Slowest relaxation of a stirred mixture of 3 species

N particles react by
2A ⇌ 2B, k = 1 forward, 1 back
A + B ⇌ 2C, k = 1 forward, 4 back
A + C ⇌ 2B, k = 6 forward, 3 back
A + C ⇌ B + C, k = 1 forward, 1 back
A + C ⇌ 2C, k = 2 forward, 4 back
at rates k·nn′/N, or k·n(n − 1)/N for like reactants. Bound the master equation's least nonzero decay rate Δ, over all compositions, as N → ∞.

All bounds are rounded outwards (lower ones down, upper ones up). The percentage width comes from the printed bounds.

Write dp/dt = −Hp/N. Detailed balance holds at A:B:C = 2:2:1, so H is similar to a sum of positive terms hᵢⱼ, one for each pair of particles. Two particles: H = [[2,0,0,−2,0,0], [0,1,0,0,0,−8], [0,0,9,−6,−1,−8], [−2,0,−6,8,0,0], [0,0,−1,0,1,0], [0,−1,−2,0,0,16]] on AA,AB,AC,BB,BC,CC. So a pair term has norm at most 18.914.

Upper bounds. The fractions obey a′ = −2a² − ab − 9ac + 5b² + bc + 8c², b′ = 2a² − ab + 13ac − 8b² − bc + 4c², c′ = 2ab − 4ac + 3b² − 12c². Near an equilibrium, linear observables are eigenfunctions up to an error of order 1/√N, so each nonzero eigenvalue x of the linearized dynamics is at least Δ. Its matrix is minus the Jacobian. For example, by composition A:B:C,
2:2:1 has [[19,−19,0], [−19,35,−32], [0,−16,32]]/5, x(5x² − 86x + 304) = 0, so Δ ≤ (43 − √329)/5 ≤ 4.9724.

Lower bounds. H² sums products of pair terms that coincide (≥ 0), share one particle (T) or are disjoint (R ≥ 0). If T + tR ≥ κH for n particles and some fixed t, averaging over the n-subsets of N particles gives T + tR(n − 3)/(N − 3) ≥ κH(N − 2)/(n − 2). For large N the left side is at most H², so Δ ≥ κ/(n − 2). For n = 3, κ is the least generalized eigenvalue away from the zero mode. On the class of connected states on which H acts:
AAA,AAB,AAC,ABB,ABC,ACC,BBB,BBC,BCC,CCC: H = [[6,0,0,−2,0,0,0,0,0,0], [0,4,0,0,0,−8,−6,0,0,0], [0,0,20,−6,−1,−8,0,−2,0,0], [−6,0,−12,10,0,0,0,0,−8,0], [0,0,−2,0,11,0,−18,−2,−8,−24], [0,−2,−4,0,0,34,0,−6,−2,−24], [0,−2,0,0,−6,0,24,0,0,0], [0,0,−2,0,−1,−12,0,10,0,0], [0,0,0,−2,−2,−2,0,0,18,0], [0,0,0,0,−1,−4,0,0,0,48]], T = [[24,0,0,−12,0,0,0,0,16,0], [0,18,0,0,24,−168,−108,48,16,192], [0,0,234,−78,−19,−232,18,10,72,216], [−36,0,−156,78,6,64,0,24,−88,0], [0,24,−38,6,128,112,−324,−18,−32,−1008], [0,−42,−116,16,28,828,12,−154,−84,−1368], [0,−36,12,0,−108,16,384,0,0,144], [0,24,10,12,−9,−308,0,70,12,168], [12,4,36,−22,−8,−84,0,6,76,72], [0,8,18,0,−42,−228,18,14,12,1584]], κ = −2.316
That proves nothing.

Lower bounds on Δ as n grows. Knabe's version uses only the n-particle gap ε and the pair term's norm, and the other columns are κ/(n − 2):
n | largest matrix | gap ε of H ≥ | Knabe (ε − 18.914)/(n − 2) | t = 0 | t = 1 | t = 100 | seconds
3 | 10 | 2.521 | none | fails (≈ −2.3) | fails (≈ −2.3) | fails (≈ −2.3) | 0.01
4 | 15 | 5.283 | none | 0.0861 | 0.893 | 4.64 | 0.02
5 | 21 | 9.029 | none | 0.953 | 1.85 | 4.85 | 0.02
7 | 36 | 19.46 | 0.1092 | 1.46 | 2.75 | 4.920 | 0.02
10 | 66 | 38.3 | 2.42 | 1.58 | 3.41 | 4.944 | 0.04
15 | 136 | 63.32 | 3.41 | 1.69 | 3.94 | 4.956 | 0.08
25 | 351 | 113.2 | 4.09 | 1.79 | 4.36 | 4.9637 | 0.6

So 4.9637 ≤ Δ ≤ 4.9724, a width of 0.17% of the upper bound. A worst state (uncertified) at n = 25, t = 100 has mean composition 40:39:21%, against 40:40:20% for the best equilibrium above.